Quantum free energy of scalar vibrations on the PtS net with two types of bond at T = 1/4

The infinite PtS net has sites A, B, C and D in each cell (r₁,r₂,r₃). With a bare letter meaning cell 0, the bonds of type 1 are the translates of A–B, A–B(−1,0,0), B–C and B–C(0,−1,0); those of type 2 are the translates of A–D(0,0,−1), A–D(−1,0,−1), C–D and C–D(0,1,0). Each site has one displacement u, with mass 2 on A, C and 1 on B, D. Bonds have energy ½κ(u − u′)², with κ = 2 on type 1 and 1 on type 2. With ħ and Boltzmann's constant 1, bound W, the excess of the quantum over the classical free energy per mode.

Bounds are rounded outwards (lower ones down, upper ones up), and the gaps between them come from the printed numbers. The factor by which the site weights grow is rounded up to a multiple of 1/2.

W is the mean of g = T ln(sinh y/y), y = 2√x, over the eigenvalues x = ω² of D, the matrix of force constants with each row divided by the mass of its site. As a sum of T ln(1 + x/ν²) over Matsubara frequencies ν, g(x) has derivatives of alternating sign. The absolute entries of D map the site weights (1, 3, 1, 1) to (10, 32, 10, 8), at most 11 times as much, so x ≤ 11.

Each of the two sites A and C has two springs of 2 to mass 1 and two springs of 1 to mass 1, so Dᵢᵢ = 3 and (D²)ᵢᵢ = 3² + 2×2 + 2×1/2 = 14.
Site B has four springs of 2 to mass 2, so Dᵢᵢ = 8 and (D²)ᵢᵢ = 8² + 4×2 = 72.
Site D has four springs of 1 to mass 2, so Dᵢᵢ = 4 and (D²)ᵢᵢ = 4² + 4×1/2 = 18.

For k = 0, 1, …, the moments mₖ = ⟨xᵏ⟩ begin 1, 9/2, 59/2, 234, 2033, 73803/4, 684727/4, 1607481. The means of (11 − x)xᵏ begin 13/2, 20, 181/2, 541, 15649/4, 63553/2.

A Gauss, Radau or Lobatto rule replaces the spectrum by a few weighted nodes with the same moments up to order K, fixing none, one or both ends of x's range as nodes. The others are the roots of a polynomial that is orthogonal under the weight which vanishes at those ends. The rule integrates a Hermite interpolant of g, whose remainder has one sign, so rules with a node at 0 give lower bounds and the others upper bounds.
K = 1: Lobatto gives (13/22) g(0) + (9/22) g(11), so W ≥ 0.414.
   Gauss gives g(9/2), so W ≤ 0.527.
K = 2: Radau gives (37/118) g(0) + (81/118) g(59/9), so W ≥ 0.479.
   Radau gives (169/206) g(40/13) + (37/206) g(11) ≈ 0.320 + 0.182, so W ≤ 0.502.
K = 3: Lobatto gives (753/3982) g(0) + 0.6826 g(181/40) + (731/5698) g(11) ≈ 0 + 0.3606 + 0.1298, so W ≥ 0.4904.
   Gauss, from the roots of 37x² − 405x + 731, gives 0.65235 g(2.2797) + 0.34765 g(8.6662) ≈ 0.1988 + 0.2974, so W ≤ 0.4962.
K = 4: Radau, from the roots of 731x² − 8982x + 20870, gives 0.096574 g(0) + 0.62491 g(3.1114) + 0.27852 g(9.1759) ≈ 0 + 0.2458 + 0.2481, so W ≥ 0.4939.
   Radau, from the roots of 753x² − 6826x + 10519, gives 0.56414 g(1.9685) + 0.359939 g(7.0966) + 0.0759248 g(11) ≈ 0.15196 + 0.26651 + 0.07684, so W ≤ 0.4954.
K = 5: Lobatto, from the roots of 21038x² − 234276x + 491021, gives 0.075919 g(0) + 0.599657 g(2.79988) + 0.28064 g(8.3360) + 0.043784 g(11) ≈ 0 + 0.21651 + 0.23348 + 0.04431, so W ≥ 0.49430.
   Gauss, from the roots of 8062x³ − 121467x² + 475435x − 442689, gives 0.34626 g(1.3625) + 0.41436 g(4.2732) + 0.23938 g(9.4309) ≈ 0.06788 + 0.20942 + 0.21746, so W ≤ 0.49476.
K = 6: Radau, from the roots of 295126x³ − 4901154x² + 22990141x − 29184507, gives 0.0429485 g(0) + 0.446879 g(2.06664) + 0.284715 g(5.03283) + 0.225457 g(9.50752) ≈ 0 + 0.12543 + 0.16317 + 0.20598, so W ≥ 0.49458.
   Radau, from the roots of 1640222x³ − 23307720x² + 83992541x − 70440348, gives 0.29429 g(1.2108) + 0.4443128 g(3.896360) + 0.24402 g(9.1029) + 0.01738 g(11) ≈ 0.05198 + 0.20895 + 0.21618 + 0.01759, so W ≤ 0.49470.

Gaps are relative to the last row's midpoint, W ≈ 0.495, and K = 9 is skipped.
K | W ≥ | W ≤ | gap/W
6 | 0.49458 | 0.49470 | 0.024%
7 | 0.494626 | 0.494666 | 0.0081%
8 | 0.494641 | 0.494656 | 0.0030%
10 | 0.4946494 | 0.4946508 | 0.00028%
11 | 0.49464976 | 0.49465022 | 9.3×10⁻⁵%
These rules and 16 exact moments took 0.1 s. The Wigner–Kirkwood series begins 3/4 − 59/90 + 416/315 − 16264/4725 ≈ −2.027, with growing terms from the second on. Over a range of T, K = 8 gives:
T | W ≥ | W ≤
1 | 0.178368 | 0.178369
1/2 | 0.318597 | 0.318598
1/4 | 0.494641 | 0.494656
1/8 | 0.65924 | 0.65958
1/16 | 0.7835 | 0.7848

The derivatives of √x and ln x alternate too, so the K = 11 rules put the zero-point energy per mode at 0.9949 ≤ ⟨ω⟩/2 ≤ 0.9963. For the classical free energy T⟨ln(ω/T)⟩ they give only the upper bound 0.5003, since the lower rule has a node at ω = 0.